He₂³⁺ at a bond length of 1, lowest πg state: a short moment bootstrap, with its complete proof

An electron moves around two fixed nuclei on the z axis: A, of charge 2, at z = −0.5, and B, of charge 2, at z = 0.5. Its distances are a from A and b from B. E is the lowest level with angular momentum 1 about the z axis that is odd in z. In atomic units, without the constant Coulomb energy between A and B,
  H = −∇²/2 + V, with V = −2/a − 2/b.
A large variational calculation gives a computed E, which guides the searches but is not used in the proofs. The task is to bound E from both sides without a basis set, by a proof that can be checked by hand.

The configurations are |a − b| ≤ 1 ≤ a + b. Let c = (a² + b² − 1)/(2ab), the cosine of the angle between the directions to A and B. Also z = (a² − b²)/2. The lowest state is unique and has no nodes beyond those that its symmetry forces, so it is χ times a function of a and b that is symmetric in a and b, where χ = (x + iy)z. As ∇²χ = 0, ∇²(χf) = χΔf, where Δf = ∇²f + 2∇χ·∇f/χ. Then
  |∇a|² = 1, |∇b|² = 1, ∇a·∇b = c, Δa = 1/(az) + 6/a, Δb = 6/b − 1/(bz).

Let ψ be the lowest state, ⟨X⟩ the mean of X with weight |ψ|², and g = ∇ ln(ψ/χ). For any function f, ⟨f(H − E)⟩ = 0, which after integrating by parts reads
  ⟨f|g|²/2 + f(V − E) − Δf/4⟩ = 0.
For any vector field Y, integrating by parts gives
  ⟨Y·g + div Y/2⟩ = 0,
where div includes the weight |χ|², so that div(h∇v) = ∇h·∇v + hΔv. Here Y and ∇f must stay bounded near the charges, have no jumps, and grow at most like a power, so that no boundary term is left. The bootstrap keeps a few of these identities, forgets that they come from a wave function, and allows any probability distribution of the configuration and of g that satisfies them. The bound is the lowest energy of any allowed distribution. An identity that this distribution already satisfies can't improve it alone. One that it violates may not either, if other distributions tie with it. To prove a bound, add the identities with multipliers, so that f and Y become sums. Completing the square in g gives
  ⟨f(V − E) − Δf/4 + div Y/2 − |Y|²/(2f)⟩ ≤ 0, provided that f ≥ 0.
So if the function in these brackets is nowhere negative with E₀ in place of E, then (E − E₀)⟨f⟩ ≥ 0, and E ≥ E₀. “Proved” means that this was verified rigorously for all configurations by Bernstein subdivision. Proved bounds are rounded outwards, the window comes from the printed bounds, and its percentage is rounded up. Limits are for ε → 0⁺, and a vanishing probability can still add to a mean that is large there. The distributions are rounded, so they meet even the kept identities only to within about 3% of their terms.

Each round scans a list of 10 simple identities for single additions, taking each f with its matching Y. It also looks for groups, by adding all the identities up to some degree and, if they gain, dropping the least useful in turn. It sets aside additions that gain too little, are numerically doubtful, or would bring more than 6 new identities or 9 in all. Of the rest it keeps the one with the largest estimate of ln(old gap/new gap)/(n + 1), even if another has a better bound. Here n is the number of identities added, and the gap is to the computed E. Any other additions shown are picked afterwards, and only if their bounds are worse and don't nearly tie. The tests on the distributions also come afterwards, and play no part in the choice.

Start with (1) and (2):
  (1) f = 1: ⟨|g|²⟩/2 − 2⟨1/a⟩ − 2⟨1/b⟩ − E = 0.
  (2) Y = ∇a + ∇b: ⟨∇a·g⟩ + ⟨∇b·g⟩ + ⟨1/(az)⟩/2 − ⟨1/(bz)⟩/2 + 3⟨1/a⟩ + 3⟨1/b⟩ = 0.
With f = 1 and Y = ∇a + ∇b, E ≥ −2 is proved.
The allowed distribution with the lowest energy is about this one (computed), which no wave function has:
  probability 1 at a = 1/ε + 1, b = 1/ε (far away, on the axis, on the side of B), with g = −∇a − ∇b
  probability 2ε at a = 1 + ε, b = ε (at B), with g = −∇a − ∇b

Round 1. Some of the candidate identities, tested on this distribution with E = −2:
  (3) f = ab: ⟨ab|g|²⟩/2 + ⟨a/(bz)⟩/4 − ⟨b/(az)⟩/4 − 3⟨a/b⟩/2 − 3⟨b/a⟩/2 − 2⟨a⟩ − 2⟨b⟩ − ⟨c⟩/2 − E⟨ab⟩ = 0.
    Here the left side tends to +∞.
  (4) Y = ab∇a + ab∇b: ⟨ab∇a·g⟩ + ⟨ab∇b·g⟩ − ⟨a/z⟩/2 + ⟨b/z⟩/2 + ⟨a(7 + c)⟩/2 + ⟨b(7 + c)⟩/2 = 0.
    Here the left side tends to −∞.
  (5) f = a + b: ⟨(a + b)|g|²⟩/2 − ⟨1/(az)⟩/4 + ⟨1/(bz)⟩/4 − 3⟨1/a⟩/2 − 3⟨1/b⟩/2 − 4 − 2⟨a/b⟩ − 2⟨b/a⟩ − E⟨a + b⟩ = 0.
    Here the left side tends to +∞.
Adding identities to those kept so far would give (computed):
  (3) and (4): E ≥ −1.06
  (5): E ≥ −1.04
Keep (5). With f = 1 + 0.1a + 0.1b and Y = 1.15∇a + 1.15∇b, E ≥ −1.036 is proved.
The allowed distribution with the lowest energy is about this one (computed), which no wave function has:
  probability 1 at a = 2.8, b = 1.8 (on the axis, on the side of B), with g = −0.788∇a − 0.788∇b
  probability 0.22ε at a = 1 + ε, b = ε (at B), with g = −1.05∇a − 1.05∇b

Round 2. Some of the candidate identities, tested on this distribution with E = −1.036:
  (6) Y = a∇a + b∇b: ⟨a∇a·g⟩ + ⟨b∇b·g⟩ + 7 = 0.
    Here the left side is −4.41 − 2.84 + 7.00 ≈ −0.25.
  (7) f = a² + b²: ⟨(a² + b²)|g|²⟩/2 − 7 − 2⟨a²/b⟩ − 2⟨a⟩ − 2⟨b²/a⟩ − 2⟨b⟩ − E⟨a² + b²⟩ = 0.
    Here the left side is 13.8 − 7.0 − 9.2 − 5.6 − 2.3 − 3.6 + 11.5 ≈ −2.4.
  (8) Y = a²∇b + b²∇a: ⟨b²∇a·g⟩ + ⟨a²∇b·g⟩ − ⟨a²/(bz)⟩/2 + ⟨b²/(az)⟩/2 + 3⟨a²/b⟩ + 3⟨b²/a⟩ + ⟨ac⟩ + ⟨bc⟩ = 0.
    Here the left side is −5.1 − 12.4 − 1.2 + 0.3 + 13.7 + 3.5 + 2.8 + 1.8 ≈ 3.4.
  (9) Y = a²∇a + b²∇b: ⟨a²∇a·g⟩ + ⟨b²∇b·g⟩ + ⟨a/z⟩/2 − ⟨b/z⟩/2 + 4⟨a⟩ + 4⟨b⟩ = 0.
    Here the left side is −12.4 − 5.1 + 0.6 − 0.4 + 11.2 + 7.2 ≈ 1.1.
  (10) Y = a∇b + b∇a: ⟨b∇a·g⟩ + ⟨a∇b·g⟩ − ⟨a/(bz)⟩/2 + ⟨b/(az)⟩/2 + 3⟨a/b⟩ + 3⟨b/a⟩ + ⟨c⟩ = 0.
    Here the left side is −2.84 − 4.41 − 0.56 + 0.14 + 5.33 + 1.93 + 1.00 ≈ 0.59.
Adding identities to those kept so far would give (computed):
  (6): E ≥ −1.027
  (7), (8) and (9): E ≥ −0.984
  (10): E ≥ −0.976
Keep (10). The optimum is near f = 1 + 0.429a + 0.429b and Y = (1.42 + 0.413b)∇a + (1.42 + 0.413a)∇b.
One more round was tried, but did not end in a better proved bound. The best bound proved along the way, by Bernstein subdivision, is E ≥ −0.977, with f = 1 + 0.42a + 0.42b and Y = (1.41 + 0.4b)∇a + (1.41 + 0.4a)∇b.

For a short proof, settle for E₀ = −0.98. Try larger and larger scales for the multipliers, rounding them to whole numbers one at a time and optimizing the rest again. The shortest proof found has f = 45 + 20a + 20b and Y = (65 + 19b)∇a + (65 + 19a)∇b. Then
  Δf = 20/(az) − 20/(bz) + 120/a + 120/b
  div Y = 65/(az) − 65/(bz) − 19a/(bz) + 390/a + 19b/(az) + 390/b + 114a/b + 114b/a + 38c
  |Y|² = (65 + 19b)² + (65 + 19a)² + 2c(65 + 19a)(65 + 19b)
  U = f(V − E₀) − Δf/4 + div Y/2 = 27.5/(az) − 27.5/(bz) − 9.5a/(bz) + 75/a + 9.5b/(az) + 75/b − 35.9 + 17a/b + 17b/a + 19.6a + 19.6b + 19c
No term of f is negative, so it remains to show that 2fU ≥ |Y|². Multiply by D = 5ab(a + b), which is positive:
  2DU = −550 − 285a − 285b + 750a² + 1500ab + 750b² + 265a³ − 94a²b − 94ab² + 265b³ + 196a³b + 392a²b² + 196ab³
  D|Y|² = −21125a − 21125b − 6175a² − 12350ab − 6175b² + 21125a³ + 61570a²b + 61570ab² + 21125b³ + 6175a⁴ + 24700a³b + 37050a²b² + 24700ab³ + 6175b⁴ + 3610a⁴b + 3610a³b² + 3610a²b³ + 3610ab⁴
  N = D(2fU − |Y|²) = −24750 − 2700a − 2700b + 34225a² + 68450ab + 34225b² + 5800a³ − 20800a²b − 20800ab² + 5800b³ − 875a⁴ − 12460a³b − 23170a²b² − 12460ab³ − 875b⁴ + 310a⁴b + 8150a³b² + 8150a²b³ + 310ab⁴
Using the symmetry, put a = 1/2 + v/2 + w and b = 1/2 − v/2 + w, with 0 ≤ v ≤ 1 and w ≥ 0. Then
  N = 438.75 + 89367.5w + 10810v² + 38290w² + 22180v²w − 87380w³ + 451.25v⁴ − 2800v²w² − 7540w⁴ + 902.5v⁴w − 7840v²w³ + 16920w⁵
Rounding each coefficient down gives N ≥ Q, where
  Q = 438 + 89300w + 10800v² + 38200w² + 22100v²w − 87400w³ + 451v⁴ − 2800v²w² − 7540w⁴ + 902v⁴w − 7840v²w³ + 16900w⁵
    Its terms come closest to cancelling near v² = 1, w = 1.8, so try simple squares, including some that are small there, and choose among them by linear programming:
    = (3 − w²)²(9900w + 799v²) + 1526w²(5 − 3w)² + v²w(2 − w)²(5300 + 5811w + 6971w²) + 710w³(1 − v²)(5 − 3w)² + w²(1 − v²)(50 + 30w + 26w² + 581w³) + 438 + 200w + 3609v² + 900v²w + 451v⁴ + 902v⁴w + 29w⁵
In the final forms, every term is a product of squares and of factors that are nonnegative in the allowed ranges, so N ≥ 0 everywhere, and E ≥ −0.98.

For an upper bound, try ψ = χP exp(−S), with S = α(a + b) and P a polynomial. With the parameters optimized (computed), a constant polynomial gives −0.9062. Add up to three more terms, one at a time, for as long as each closes at least 5% of the gap to the computed E and leaves the working short.
For the first of them, eight candidates are tried. The best, and a few of those that do clearly worse, would give:
  a + b: −0.90624
  a⁴ + b⁴: −0.90638
  a² + b²: −0.90672
  (a + b)²: −0.90665
  (a − b)²: −0.90633
Keep a² + b².
The other seven are tried for the next term, and are listed in the same way:
  ab: −0.90675
  a³ + b³: −0.90672
  a⁴ + b⁴: −0.90673
Keep ab.
The other six are tried for the next term, and are listed in the same way:
  (a − b)⁴: −0.9067
  a⁴ + b⁴: −0.9067
  a + b: −0.9068
Keep a + b.

Take S = 13(a + b)/16 and P = 100 + 6(a² + b²) − 5ab + a + b. By the variational principle E ≤ ⟨WP² + |∇P|²/2⟩/⟨P²⟩, where ⟨X⟩ is now the mean of X with weight |χ|² exp(−2S). Here
  W = V + ΔS/2 − |∇S|²/2 = 13/(32az) − 13/(32bz) + 7/(16a) + 7/(16b) − 169(1 + c)/256
  P² = 10000 + 200a + 200b + 1201a² − 998ab + 1201b² + 12a³ + 2a²b + 2ab² + 12b³ + 36a⁴ − 60a³b + 97a²b² − 60ab³ + 36b⁴
  |∇P|²/2 = 1 + 7a + 7b + c + 169a²/2 − 120ab + 7ac + 169b²/2 + 7bc − 60a²c + 169abc − 60b²c
Put a = 0.5(λ + μ) and b = 0.5(λ − μ). The volume element times |χ|² is proportional to λ²μ²(1 − μ²)(λ² − 1)(λ² − μ²), with μ from −1 to 1 and λ from 1 to ∞. Every integrand is then a polynomial times exp(−kλ), and the integrals Aₙ of λⁿ exp(−kλ) obey Aₙ = A₀ + nAₙ₋₁/k.
With the exact means, ⟨P²⟩ ≈ 22145 and ⟨WP² + |∇P|²/2⟩ ≈ −20080, which proves E ≤ −0.9067.

Together, −0.98 ≤ E ≤ −0.9067, a window of 0.0733. The continuum for this symmetry starts at 0, so the state is bound, and the window is at most 8.1% of its binding energy.